Classical Heisenberg spins on the diamond lattice, with J₁, J₃, J₄ and J₅

The infinite diamond lattice has sites (0,0,0), (1,1,1), repeated with periods (2,2,0), (2,0,2) and (0,2,2), with metric R² = x² + y² + z². Each site has a classical unit vector S in three dimensions, and H = Σ J Sᵢ·Sⱼ, counting each pair once, with couplings labelled by symmetry class.

class | R² | example | pairs per site
1 | 3 | (0,0,0) to (1,1,1) | 2
3 | 11 | (0,0,0) to (−3,1,1) | 6
4 | 16 | (0,0,0) to (4,0,0) | 3
5 | 19 | (0,0,0) to (3,3,1) | 6

Bound the ground-state energy per site, E₀, for (J₁, J₃, J₄, J₅) = (10, −1, −1, −1), (−6, 2, 2, −1), (5, 1, 1, 1) and (−4, −3, −2, 2).

Decimal bounds are rounded outwards (lower ones down, upper ones up). The field that saturates the spins is rounded up, and gaps come from the printed bounds.

The Luttinger–Tisza method relaxes |S| = 1 on every site to ⟨|S|²⟩ = 1 on average. The energy is then a quadratic form in Fourier modes, so E₀ ≥ min λ(k), where λ is the lowest eigenvalue of Λ = ½ Σ J e^(ik·r), summed over the separations r from one sublattice to another. Here k·r = ux + vy + wz, and the sublattices are those of (0,0,0) and (1,1,1). The nonzero upper entries are
Λ₁₁ = Λ₂₂ = J₄(cos 4u + cos 4v + cos 4w)
Λ₁₂ = 2J₁(cos u cos v cos w − i sin u sin v sin w) + 2J₃(cos 3u cos v cos w + i sin 3u sin v sin w + cos u cos 3v cos w + i sin u sin 3v sin w + cos u cos v cos 3w + i sin u sin v sin 3w) + 2J₅(cos 3u cos 3v cos w − i sin 3u sin 3v sin w + cos 3u cos v cos 3w − i sin 3u sin v sin 3w + cos u cos 3v cos 3w − i sin u sin 3v sin 3w)

Symmetric points of the zone, with some exact eigenvalues, are:
k₁ = (0°, 0°, 0°): 3J₄ − 2J₁ − 6J₃ − 6J₅, 2J₁ + 6J₃ + 3J₄ + 6J₅
k₂ = (90°, 0°, 0°): 3J₄ (×2)
k₃ = (90°, 45°, 0°): J₄ (×2)
k₄ = (45°, 45°, 45°): 3J₃ − J₁ − 3J₄ − 3J₅, J₁ − 3J₃ − 3J₄ + 3J₅

For (10, −1, −1, −1), in terms of each class's mean C = ⟨Sᵢ·Sⱼ⟩, the energy per site is E = 20C₁ − 6C₃ − 3C₄ − 6C₅ ≥ −35. A squared sum of the spins a, b, c, … of a cluster is never negative, and averaging it over the cluster's symmetry images constrains these means. Brackets give the classes of its pairs. Elaborate squares can do better than simple ones, but are listed only where they match the best bound from λ.
On the 5-site cluster a (−1,1,−1), b (1,3,−1), c (0,0,0), d (2,2,0), e (2,0,2) [ac, bd in class 1; ab, cd, ce, de in a further class 2, with R² = 8; ad, bc in 3; ae, be in 5], L₁ = ⟨|a + b + c + d − e|²⟩ = 5 + 4C₁ + 4C₃ − 4C₅ ≥ 0.
On the tetrahedron a (0,0,0), b (2,2,0), c (1,1,1), d (−1,1,3) [ac, bc in 1; ab, cd in 2; ad in 3; bd in 5], ⟨|a + b + c − d|²⟩ = 4 + 4C₁ − 2C₃ − 2C₅, so L₂ = 2 + 2C₁ − C₃ − C₅ ≥ 0.
On the tetrahedron a (0,0,0), b (4,0,0), c (2,2,0), d (1,1,1) [ad, cd in 1; ac, bc in 2; bd in 3; ab in 4], L₃ = ⟨|a − b + c + 2d|²⟩ = 7 + 8C₁ − 4C₃ − 2C₄ ≥ 0.
On a (1,−1,−1), b (0,0,0), c (−2,2,0), d (−2,0,2), e (0,2,2) [ab in 1; bc, bd, be, cd, ce, de in 2; ac, ad, ae in 5], ⟨|2a + b − c − d − e|²⟩ = 8 + 4C₁ − 12C₅, so L₄ = 2 + C₁ − 3C₅ ≥ 0. So E + 136/7 = (9/14)L₁ + (18/7)L₂ + (3/2)L₃ + (2/7)L₄ ≥ 0.
In floating point, λ = −11, −3, −1, −7 at the symmetric points. The least found is −15.2571, at k = (49.5°, 0°, 0°). A grid of N steps along each reciprocal period misses at most B(2π/N)²/8, where B sums bounds on Λ's second derivatives in those phases. With B = 54, the grids N = 8, 64, 8192 (refined only where needed, in interval arithmetic) have the least λ = −15.1421, −15.2492, −15.25706, and so prove E₀ ≥ −19.4, −15.315, −15.2571, in 0.8 s.
Coplanar spins at azimuth k·r + φ on the site at r (one φ for each sublattice), with k = (49.5°, 0°, 0°), φ = (0°, 180°), all at polar angle 90° (as whenever none is given), have C = (−0.64945, −0.14875, 0.34965, 0.35194) and E ≤ −15.2570. So −15.2571 ≤ E₀ ≤ −15.2570. Relative to the size of the upper bound, the gaps were 129% (bonds), 27% (squares) and 0.00066% (Luttinger–Tisza, all from the grid and rounding). The lower bound used only ⟨|S|²⟩ = 1, so it holds for every mode. The uniform mode has eigenvalue 5, so at magnetization M, E ≥ −15.2571 + 20.2571M², and a field h ≥ 40.52, which adds −hM, saturates the spins.

For (−6, 2, 2, −1), E = −12C₁ + 12C₃ + 6C₄ − 6C₅ ≥ −36.
On the tetrahedron a (0,0,0), b (2,2,0), c (3,−1,1), d (1,1,1) [ad, bd in 1; ab, cd in 2; ac, bc in 3], ⟨|a + b + c − d|²⟩ = 4 − 4C₁ + 4C₃, so L₅ = 1 − C₁ + C₃ ≥ 0.
On the tetrahedron a (3,1,−1), b (0,0,0), c (3,−1,1), d (0,2,2) [ac, bd in 2; ab, bc in 3; ad, cd in 5], ⟨|a + b + c − d|²⟩ = 4 + 4C₃ − 4C₅, so L₆ = 1 + C₃ − C₅ ≥ 0.
On the tetrahedron a (0,0,0), b (4,0,0), c (1,−3,1), d (1,1,1) [ad in 1; ac, bd in 3; ab, cd in 4; bc in 5], ⟨|a + b − c − d|²⟩ = 4 − 2C₁ − 4C₃ + 4C₄ − 2C₅, so L₇ = 2 − C₁ − 2C₃ + 2C₄ − C₅ ≥ 0. So E + 21 = (21/2)L₅ + (9/2)L₆ + (3/2)L₇ + 3(1 + C₄) ≥ 0.
Here λ = 0, 6, 2, −21 at the symmetric points. The least found is −21, at k₄.
Collinear spins with k = (45°, 45°, 45°), φ = (0°, 45°) have C = (1/2, −1/2, −1, 1/2) and E = −21. So E₀ = −21. The gaps were 71% (bonds) and 0 (squares).

For (5, 1, 1, 1), E = 10C₁ + 6C₃ + 3C₄ + 6C₅ ≥ −25.
On (0,0,0), (4,0,0), (1,−3,1) [ac in 3; ab in 4; bc in 5], ⟨|a + b + 2c|²⟩ = 6 + 4C₃ + 2C₄ + 4C₅, so L₈ = 3 + 2C₃ + C₄ + 2C₅ ≥ 0. So E + 19 = 3L₈ + 10(1 + C₁) ≥ 0.
Here λ = −19, 3, 1, −8 at the symmetric points. The least found is −19, at k₁.
Collinear spins with k = (0°, 0°, 0°), φ = (0°, 180°) have C = (−1, −1, 1, −1) and E = −19. So E₀ = −19. The gaps were 32% (bonds) and 0 (squares).

For (−4, −3, −2, 2), E = −8C₁ − 18C₃ − 6C₄ + 12C₅ ≥ −44.
On the tetrahedron a (1,3,−1), b (0,0,0), c (4,0,0), d (2,2,0) [ad in 1; bd, cd in 2; ab in 3; bc in 4; ac in 5], ⟨|b + d − a − c|²⟩ = 4 − 2C₁ − 2C₃ − 2C₄ + 2C₅, so L₉ = 2 − C₁ − C₃ − C₄ + C₅ ≥ 0.
On the sites of L₉, ⟨|b + 2d − 2a − c|²⟩ = 10 − 8C₁ − 4C₃ − 2C₄ + 4C₅, so L₁₀ = 5 − 4C₁ − 2C₃ − C₄ + 2C₅ ≥ 0.
On a (1,3,−1), b (0,0,0), c (4,0,0), d (1,1,1), e (3,3,1), f (2,0,2) [bd, df in 1; ad, ae, bf, cf, de in 2; ab, cd, ce, ef in 3; bc in 4; ac, af, be in 5], ⟨|b + d + 2e − a − 2c − f|²⟩ = 12 − 18C₃ − 4C₄ + 10C₅, so L₁₁ = 6 − 9C₃ − 2C₄ + 5C₅ ≥ 0. So E + 20 = (3/2)L₉ + (3/2)L₁₀ + (3/2)L₁₁ + (1/2)(1 − C₁) ≥ 0.
Here λ = −20, −6, −2, −5 at the symmetric points. The least found is −20, at k₁.
Collinear spins with k = (0°, 0°, 0°), φ = (0°, 0°) have C = (1, 1, 1, 1) and E = −20. So E₀ = −20. The gaps were 120% (bonds) and 0 (squares).